Three lower bounds compared for a cosh-type well in two-dimensional hyperbolic space

(a) A particle in two-dimensional hyperbolic space of curvature −1 has H = −∇² + V with V = (1/2) cosh⁴r + 9 cosh²r − 12 sech²r (ħ²/2m = 1), where r is the distance from a fixed point. E₀ is its lowest energy. Bound E₀ by a solvable potential, by a factorization and by Temple's inequality.
(b) As in (a), with V = cosh⁴r + 9 cosh²r − 12 sech²r.

Bounds are rounded outwards (lower ones down, upper ones up), and energy variances are rounded up. Gaps, percentages and ratios of misses come from the rounded numbers as printed.

(a) The ground state has no node, so work among radial states. Here ∇²ψ = ψ″ + ψ′ coth r, with weight sinh r. Put y = sech²r ∈ (0, 1], so that y′ = −2y tanh r, tanh²r = 1 − y and V = 1/(2y²) + 9/y − 12y.

The Pöschl–Teller potential V₀ = −30y has levels eₙ = 1/4 − (9/2 − 2n)² for n < 9/4, and a continuum from 1/4. Since
  y²(V − V₀ − 79/3) = 1/2 + 9y − 79y²/3 + 18y³ = (y − 3/4)²(2/3 + 18y) + (1/8)(1 − y) ≥ 0
min–max gives E₀ ≥ −20 + 79/3 = 19/3.

For real W(r), integrating ‖ψ′ + Wψ‖² by parts gives H = A†A + U, with A = d/dr + W and U = V + div W − W², where div W = W′ + W coth r. As A†A ≥ 0, E₀ ≥ inf U, and a number lies under U if the difference can be written with no negative term. With W = (a + by) tanh r, U = 1/(2y²) + 9/y + a − a² + (a² − 2ab + a − b − 12)y + (2ab − b² + 3b)y² + b²y³, and inf U is largest near a = 6.36 and b = −1.66. For W = (51/8 − 27y/16) tanh r,
  div W = 51/8 + 129y/16 − 81y²/16 and W² = 2601/64 − 1989y/32 + 6237y²/256 − 729y³/256
  U = 1/(2y²) + 9/y − 2193/64 + 1863y/32 − 7533y²/256 + 729y³/256
  y²(U − 103/15) = 1/2 + 9y − 39487y²/960 + 1863y³/32 − 7533y⁴/256 + 729y⁵/256 = y(y − 2/3)²(1 − y)(729/32 − 729y/256) + (81/128)(y − 8/9)² + y²/1920 ≥ 0
so E₀ ≥ 103/15 > 6.866.

Let E₁ be the next level in this sector. The Pöschl–Teller potential V₀ = −42y has levels eₙ = 1/4 − (11/2 − 2n)² for n < 11/4, and a continuum from 1/4. Since
  y²(V − V₀ − 103/3) = 1/2 + 9y − 103y²/3 + 30y³ = (y − 3/5)²(7/6 + 30y) + (1/2)(y − 2/5)² ≥ 0
min–max gives E₁ ≥ −12 + 103/3 = 67/3. If E₁ ≥ ρ, then (H − E₀)(H − ρ) ≥ 0, so a state of mean energy η < ρ and variance σ² gives Temple's bounds η − σ²/(ρ − η) ≤ E₀ ≤ η.

For ψ = φ = (sech r)^(11/2), (H + 99/4)ψ = (1/(2y²) + 9/y + 95y/4)φ. Averaging over the normalized φ², ⟨yⁿ⁺¹⟩/⟨yⁿ⟩ = (n + 5)/(n + 6), so ⟨1/y⁴⟩ = 5, ⟨1/y³⟩ = 5/2, ⟨1/y²⟩ = 5/3, ⟨1/y⟩ = 5/4, ⟨y⟩ = 5/6 and ⟨y²⟩ = 5/7. Then
  (ψ, (H + 99/4)ψ) = ⟨1/(2y²) + 9/y + 95y/4⟩ = 5/6 + 45/4 + 475/24 = 255/8
  ‖(H + 99/4)ψ‖² = ⟨1/(4y⁴) + 9/y³ + 81/y² + 95/(4y) + 855/2 + 9025y²/16⟩ = 5/4 + 45/2 + 135 + 475/16 + 855/2 + 45125/112 = 57055/56
so η = −99/4 + 255/8 = 57/8 and σ² = 57055/56 − (255/8)² = 1265/448. Thus E₀ ≥ 57/8 − (1265/448)/(67/3 − 57/8) = 3546/511 > 6.939.

So 6.939 ≤ E₀ ≤ 7.125, a gap of 1.9% of the zero-point energy (9.57). Numerically (uncertified) E₀ ≈ 7.0686. On the same scale the lower bounds 6.333, 6.866 and 6.939 miss it by 7.7%, 2.1% and 1.4%, and the upper by 0.59%. Here Temple's inequality comes 0.2026/0.1296 ≈ 1.6 times closer than the factorization.

(b) Put y = sech²r ∈ (0, 1], so that y′ = −2y tanh r, tanh²r = 1 − y and V = 1/y² + 9/y − 12y.

The Pöschl–Teller potential V₀ = −30y has levels eₙ = 1/4 − (9/2 − 2n)² for n < 9/4, and a continuum from 1/4. Since
  y²(V − V₀ − 136/5) = 1 + 9y − 136y²/5 + 18y³ = (y − 4/5)²(31/20 + 18y) + (1/20)(y − 2/5)² ≥ 0
min–max gives E₀ ≥ −20 + 136/5 = 36/5.

With W = (a/y + b + ky) tanh r, U = (1 − a²)/y² + (a² − 2ab + 3a + 9)/y + 2ab − 2ak − b² − a + b + (2ak + b² − 2bk + b − k − 12)y + (2bk − k² + 3k)y² + k²y³, and inf U is largest near a = 1.00, b = 4.59 and k = −0.668. For W = (1/y + 55/12 − 2y/3) tanh r,
  div W = 3/y + 43/12 + 21y/4 − 2y² and W² = 1/y² + 49/(6y) + 1513/144 − 3713y/144 + 59y²/9 − 4y³/9
  U = 23/(6y) − 997/144 + 2741y/144 − 77y²/9 + 4y³/9
  y(U − 47/6) = 23/6 − 2125y/144 + 2741y²/144 − 77y³/9 + 4y⁴/9 = (1 − y)[(y − 3/4)²(31/9 − 4y/9) + 4(y − 793/1152)² + 143/331776] ≥ 0
so E₀ ≥ 47/6 > 7.833.

The Pöschl–Teller potential V₀ = −56y has levels eₙ = 1/4 − (13/2 − 2n)² for n < 13/4, and a continuum from 1/4. Since
  y²(V − V₀ − 43) = 1 + 9y − 43y² + 44y³ = 44y(y − 1/2)² + (1 − y)² ≥ 0
min–max gives E₁ ≥ −20 + 43 = 23.

For ψ = φ = sech⁶r, (H + 30)ψ = (1/y² + 9/y + 30y)φ. Averaging over the normalized φ², ⟨yⁿ⁺¹⟩/⟨yⁿ⟩ = (2n + 11)/(2n + 13), so ⟨1/y⁴⟩ = 11/3, ⟨1/y³⟩ = 11/5, ⟨1/y²⟩ = 11/7, ⟨1/y⟩ = 11/9, ⟨y⟩ = 11/13 and ⟨y²⟩ = 11/15. Then
  (ψ, (H + 30)ψ) = ⟨1/y² + 9/y + 30y⟩ = 11/7 + 11 + 330/13 = 3454/91
  ‖(H + 30)ψ‖² = ⟨1/y⁴ + 18/y³ + 81/y² + 60/y + 540 + 900y²⟩ = 11/3 + 198/5 + 891/7 + 220/3 + 540 + 660 = 50536/35
so η = −30 + 3454/91 = 724/91 and σ² = 50536/35 − (3454/91)² < 3.23. Thus E₀ ≥ 724/91 − 3.23/(23 − 724/91) > 7.741.

So 7.833 ≤ E₀ ≤ 7.957, a gap of 1.3% of the zero-point energy (9.88). Numerically (uncertified) E₀ ≈ 7.8781. On the same scale the lower bounds 7.200, 7.833 and 7.741 miss it by 6.9%, 0.46% and 1.4%, and the upper by 0.80%. Here the factorization comes 0.1371/0.0451 ≈ 3.0 times closer than Temple's inequality.